Masses 1, 4 and 5 with charges 1, 1 and 1 in a 3D trap, at coupling 0.2

In the 3D continuum (ħ = 1), with no exchange symmetry imposed,
H = p₁²/2 + p₂²/8 + p₃²/10 + r₁²/2 + r₂²/2 + r₃²/2 + 0.2/r₁₂ + 0.2/r₁₃ + 0.2/r₂₃.
Bound the lowest energy E.

Final and intermediate bounds are rounded outwards (lower ones down, upper ones up), with their coefficients rounded in the safe direction. Gaps come from the printed bounds.

1. No repulsion. Dropping the positive repulsion leaves independent oscillators, so E ≥ (3/2)(1 + 1/2 + √5/5) ≥ 2.9208.

2. Tangents. By convexity in r², g/r ≥ 3g/(2d) − gr²/(2d³):
d = 1.6: 0.2/r₁₂ ≥ 0.1875 − 0.049r₁₂²/2
d = 1.5: 0.2/r₁₃ ≥ 0.2 − 0.060r₁₃²/2
d = 1.3: 0.2/r₂₃ ≥ 0.23076 − 0.092r₂₃²/2
The potential is then at least 0.61826 + Σ Kᵢⱼrᵢ·rⱼ/2, with K = [0.891, 0.049, 0.06; 0.049, 0.859, 0.092; 0.06, 0.092, 0.848].

3. A sum of squares. For symmetric B and the mass matrix M, Σ ‖(∇ⱼ + (Br)ⱼ)ψ‖²/(2mⱼ) ≥ 0 says that the kinetic energy plus r·BM⁻¹Br/2 is at least (3/2)Σ Bᵢᵢ/mᵢ. B = [0.93, 0.03, 0.04; 0.03, 1.83, 0.1; 0.04, 0.1, 2.03] leaves
K − BM⁻¹B = [0.025555, 0.006575, 0.00581; 0.006575, 0.018875, 0.00445; 0.00581, 0.00445, 0.01972],
which is diagonally dominant, hence nonnegative. Dropping it, E ≥ 0.61826 + (3/2)(0.93 + 1.83/4 + 2.03/5) ≥ 3.3085.

4. A Gaussian trial state. In exp(−r·Cr/20), ⟨pᵢ²⟩ = 0.15Cᵢᵢ, and each Cartesian component has the covariance 5C⁻¹. A component of rᵢⱼ has the variance σ² = 5(C⁻¹ᵢᵢ + C⁻¹ⱼⱼ − 2C⁻¹ᵢⱼ), and ⟨1/rᵢⱼ⟩ = √(2/π)/σ. Take C = [9, 0, 1; 0, 18, 1; 1, 1, 20], whose leading minors are 9, 162, 3213, with C⁻¹ = [359, 1, −18; 1, 179, −9; −18, −9, 162]/3213.
Kinetic energy: 0.075(9 + 18/4 + 20/5) = 1.3125
Trap: (15/2)(359 + 179 + 162)/3213 ≤ 1.63399
Repulsion: √(1285.2/π)·(0.2/√536 + 0.2/√557 + 0.2/√359) ≤ 0.55963
So E ≤ 1.3125 + 1.63399 + 0.55963 ≤ 3.5062.

Result: 3.3085 ≤ E ≤ 3.5062. The gap is 33.8% of the trial energy's rise above step 1, 0.5854.

Second case. With no exchange symmetry imposed,
H = p₁²/2 + p₂²/8 + p₃²/10 + r₁²/2 + r₂²/2 + r₃²/2 + 0.5/r₁₂ + 0.5/r₁₃ + 0.5/r₂₃.

1. No repulsion. Dropping the positive repulsion leaves independent oscillators, so E ≥ (3/2)(1 + 1/2 + √5/5) ≥ 2.920.

2. Tangents. By convexity in r², g/r ≥ 3g/(2d) − gr²/(2d³):
d = 1.7: 0.5/r₁₂ ≥ 0.4411 − 0.102r₁₂²/2
d = 1.6: 0.5/r₁₃ ≥ 0.4687 − 0.123r₁₃²/2
d = 1.4: 0.5/r₂₃ ≥ 0.5357 − 0.183r₂₃²/2
The potential is then at least 1.4455 + Σ Kᵢⱼrᵢ·rⱼ/2, with K = [0.775, 0.102, 0.123; 0.102, 0.715, 0.183; 0.123, 0.183, 0.694].

3. A sum of squares. B = [0.87, 0.08, 0.1; 0.08, 1.66, 0.23; 0.1, 0.23, 1.81] leaves
K − BM⁻¹B = [0.0145, −0.0054, −0.0048; −0.0054, 0.00912, −0.00371; −0.0048, −0.00371, 0.015555],
which is diagonally dominant, hence nonnegative. Dropping it, E ≥ 1.4455 + (3/2)(0.87 + 1.66/4 + 1.81/5) = 3.916.

4. A Gaussian trial state. Take C = [8, 1, 1; 1, 16, 3; 1, 3, 17], whose leading minors are 8, 127, 2077, with C⁻¹ = [263, −14, −13; −14, 135, −23; −13, −23, 127]/2077.
Kinetic energy: 0.075(8 + 16/4 + 17/5) = 1.155
Trap: (15/2)(263 + 135 + 127)/2077 ≤ 1.8958
Repulsion: √(830.8/π)·(0.5/√426 + 0.5/√416 + 0.5/√308) ≤ 1.2560
So E ≤ 1.155 + 1.8958 + 1.2560 ≤ 4.307.

Result: 3.916 ≤ E ≤ 4.307. The gap is 28.2% of the trial energy's rise above step 1, 1.387.

Third case. With no exchange symmetry imposed,
H = p₁²/2 + p₂²/8 + p₃²/10 + r₁²/2 + r₂²/2 + r₃²/2 + 1/r₁₂ + 1/r₁₃ + 1/r₂₃.

1. No repulsion. As in the last case.

2. Tangents. By convexity in r², g/r ≥ 3g/(2d) − gr²/(2d³):
d = 1.8: 1/r₁₂ ≥ 0.8333 − 0.172r₁₂²/2
d = 1.8: 1/r₁₃ ≥ 0.8333 − 0.172r₁₃²/2
d = 1.6: 1/r₂₃ ≥ 0.9375 − 0.245r₂₃²/2
The potential is then at least 2.6041 + Σ Kᵢⱼrᵢ·rⱼ/2, with K = [0.656, 0.172, 0.172; 0.172, 0.583, 0.245; 0.172, 0.245, 0.583].

3. A sum of squares. B = [0.8, 0.14, 0.14; 0.14, 1.46, 0.33; 0.14, 0.33, 1.62] leaves
K − BM⁻¹B = [0.00718, −0.00034, 0.00309; −0.00034, 0.00872, −0.00197; 0.00309, −0.00197, 0.011295],
which is diagonally dominant, hence nonnegative. Dropping it, E ≥ 2.6041 + (3/2)(0.8 + 1.46/4 + 1.62/5) ≥ 4.837.

4. A Gaussian trial state. Take C = [8, 2, 2; 2, 14, 4; 2, 4, 15], whose leading minors are 8, 108, 1468, with C⁻¹ = [194, −22, −20; −22, 116, −28; −20, −28, 108]/1468.
Kinetic energy: 0.075(8 + 14/4 + 15/5) = 1.0875
Trap: (15/2)(194 + 116 + 108)/1468 ≤ 2.1356
Repulsion: √(587.2/π)·(1/√354 + 1/√342 + 1/√280) ≤ 2.2830
So E ≤ 1.0875 + 2.1356 + 2.2830 ≤ 5.507.

Result: 4.837 ≤ E ≤ 5.507. The gap is 25.9% of the trial energy's rise above step 1, 2.587.